A ground-state bootstrap for a spin-½ chain with XXZ, ZXX, YYZ, ZYY and XX terms

Each site n ∈ ℤ has a spin ½, with Pauli matrices Xₙ, Yₙ, Zₙ, and

H = Σₙ [−XₙXₙ₊₁Zₙ₊₂ − ZₙXₙ₊₁Xₙ₊₂ − 0.5 (YₙYₙ₊₁Zₙ₊₂ + ZₙYₙ₊₁Yₙ₊₂) + 2 XₙXₙ₊₁].

Without a trial state, bound ⟨ZₙXₙ₊₁Xₙ₊₂⟩ and the energy per site, e, in every translation-invariant ground state.

Bounds are rounded outwards (lower ones down, upper ones up). Widths and percentages come from the printed bounds.

A ground state is stationary and no local operator A can lower its energy, so ⟨[H, A]⟩ = 0 and ⟨A†[H, A]⟩ ≥ 0. Here

[H, Xₙ] = 2i(−Xₙ₋₂Xₙ₋₁Yₙ − 0.5Yₙ₋₂Yₙ₋₁Yₙ + 0.5Zₙ₋₂Yₙ₋₁Zₙ + 0.5Yₙ₋₁ZₙZₙ₊₁ + 0.5Zₙ₋₁ZₙYₙ₊₁ − YₙXₙ₊₁Xₙ₊₂ − 0.5YₙYₙ₊₁Yₙ₊₂ + 0.5ZₙYₙ₊₁Zₙ₊₂),
[H, Yₙ] = 2i(2Xₙ₋₁Zₙ + 2ZₙXₙ₊₁ + Xₙ₋₂Xₙ₋₁Xₙ + 0.5Yₙ₋₂Yₙ₋₁Xₙ − Zₙ₋₂Xₙ₋₁Zₙ − Xₙ₋₁ZₙZₙ₊₁ − Zₙ₋₁ZₙXₙ₊₁ + XₙXₙ₊₁Xₙ₊₂ + 0.5XₙYₙ₊₁Yₙ₊₂ − ZₙXₙ₊₁Zₙ₊₂),
[H, Zₙ] = 2i(−2Xₙ₋₁Yₙ − 2YₙXₙ₊₁ + Zₙ₋₂Xₙ₋₁Yₙ − 0.5Zₙ₋₂Yₙ₋₁Xₙ + Xₙ₋₁YₙZₙ₊₁ − 0.5Yₙ₋₁XₙZₙ₊₁ − 0.5Zₙ₋₁XₙYₙ₊₁ + Zₙ₋₁YₙXₙ₊₁ − 0.5XₙYₙ₊₁Zₙ₊₂ + YₙXₙ₊₁Zₙ₊₂).

A semidefinite program over locally translation-invariant density matrices on four spins gives only ⟨ZₙXₙ₊₁Xₙ₊₂⟩ ≥ −0.708. Each line adds one equation, or the real part of one inequality, rescaled and with its strings translated to the origin. It was picked for its gain and brevity, from up to 12 violated ones tried at that step. Its value at the previous optimum and the program's new bound follow.
- A = Y₁ − iZ₁X₂: ⟨4Z₁ − 8X₁X₂ − 4X₁X₃ + 4X₁X₂Z₃ + Y₁Y₂Z₃ + Y₁Z₂Y₃ + 6Z₁X₂X₃ + 2Z₁Y₂Y₃ + 2Z₁X₂X₄⟩ ≥ 4 (was −4.34), and now ⟨ZₙXₙ₊₁Xₙ₊₂⟩ ≥ −0.407.
- A = Y₁X₂: ⟨4Z₁ − Z₁Z₂ + 2X₁X₃ − Y₁Y₃ − Z₁Z₃ + 4X₁Z₂X₃ + 2X₁X₂X₃X₄ − Y₁Y₂X₃X₄ − Y₁Y₂Y₃Y₄ + Y₁Z₂Y₃Z₄ − 2Z₁X₂Z₃X₄⟩ = 0 (was 0.80), and now ⟨ZₙXₙ₊₁Xₙ₊₂⟩ ≥ −0.380.
- A = 2Y₂ − iX₁Z₂: ⟨16Z₁ − 40X₁X₂ − 16X₁X₃ + 30X₁X₂Z₃ + 7Y₁Y₂Z₃ + 4Y₁Z₂Y₃ + 26Z₁X₂X₃ + 5Z₁Y₂Y₃ + 8X₁X₃Z₄⟩ ≥ 16 (was 12.09), and now ⟨ZₙXₙ₊₁Xₙ₊₂⟩ ≥ −0.368.
- A = 2X₁X₂ − iY₁X₂: ⟨4X₁X₂ + 2Y₁Y₂ + 10X₁X₂Z₃ + 6Y₁Y₂Z₃ + 12Z₁X₂X₃ + 5Z₁Y₂Y₃ + 2Z₁Y₂Y₃Z₄ + 4Z₁Z₂X₃X₄ + 2Z₁Z₂Y₃Y₄⟩ ≥ 0 (was −1.75), and now ⟨ZₙXₙ₊₁Xₙ₊₂⟩ ≥ −0.366.

Starting afresh from e ≤ 2.819:
- A = 3Z₂ + iX₁Y₂: ⟨12Z₁ − 40X₁X₂ − 12X₁X₃ + 22X₁X₂Z₃ + 10Y₁Y₂Z₃ + 3Y₁Z₂Y₃ + 20Z₁X₂X₃ + 11Z₁Y₂Y₃ − 6Z₁Z₂Z₃ + 6X₁X₃Z₄⟩ ≥ 12 (was −77.24), and now e ≤ 0.080.
- A = Y₁Z₂ − 2Z₁Y₂: ⟨40X₁X₂ − 32X₁X₃ − 14X₁X₂Z₃ − 7Y₁Y₂Z₃ − 26Z₁X₂X₃ − 13Z₁Y₂Y₃ − 8Z₁Z₂Z₃ + 8Z₁X₂X₄ + 8X₁X₃Z₄⟩ ≤ 0 (was 29.30), and now e ≤ −0.074.
- A = X₁Z₂ − Z₁X₂: ⟨8X₁X₂ + 4Z₁Z₂ − 4X₁X₂Z₃ − 2Y₁Y₂Z₃ − 4Z₁X₂X₃ − 2Z₁Y₂Y₃ − 4Z₁Z₂Z₃ + Z₁Y₂Y₄ + Y₁Y₃Z₄⟩ ≤ 0 (was 1.68), and now e ≤ −0.104.
The short conditions tried left ⟨ZₙXₙ₊₁Xₙ₊₂⟩ ≤ 0.708 almost or wholly unchanged.

The state may be averaged over complex conjugation and over the Pauli strings that commute with H, which settles many equations. With the remaining ones that fit the window (for single strings A within it), and the inequalities of all A on k adjacent spins, the bounds are as follows. Widths are those of e, relative to the estimate |e| ≈ 2.54748 from the trial state below.

spins | k | equations | ⟨ZₙXₙ₊₁Xₙ₊₂⟩ | e | width / |e| | time
3 | 1 | 0 | −1 to 1 | −3.431 to 0.001 | 135% | 0.04 s
4 | 2 | 2 | −0.196 to 0.702 | −2.819 to −0.439 | 93% | 0.09 s
5 | 3 | 10 | 0.236 to 0.492 | −2.672 to −1.530 | 45% | 0.7 s
6 | 3 | 44 | 0.268 to 0.452 | −2.6486 to −1.607 | 41% | 5 s

A matrix-product state of bond dimension 32 has ⟨ZₙXₙ₊₁Xₙ₊₂⟩ = 0.3490 and proves e ≤ −2.54748. On six spins:

conditions | ⟨ZₙXₙ₊₁Xₙ₊₂⟩
equations only | −0.530 to 0.530
equations, k = 1 | −0.502 to 0.530
equations, k = 2 | −0.067 to 0.527
equations, k = 3 | 0.268 to 0.452
e ≤ −2.54748 only | 0.207 to 0.462
equations, k = 3, e ≤ −2.54748 | 0.322 to 0.385

The interval from commutators, of width 0.184, is 1.4 times narrower than the one from the trial energy, of width 0.255. On six spins positivity alone gives e ≥ −2.6499, and commutators raise that to −2.6486, closing about 1% of its gap to −2.54748. Without a trial state, the best bounds are 0.268 ≤ ⟨ZₙXₙ₊₁Xₙ₊₂⟩ ≤ 0.452 and −2.6486 ≤ e ≤ −1.607. They come from the first table's row for six spins. The programs' certificates are not printed.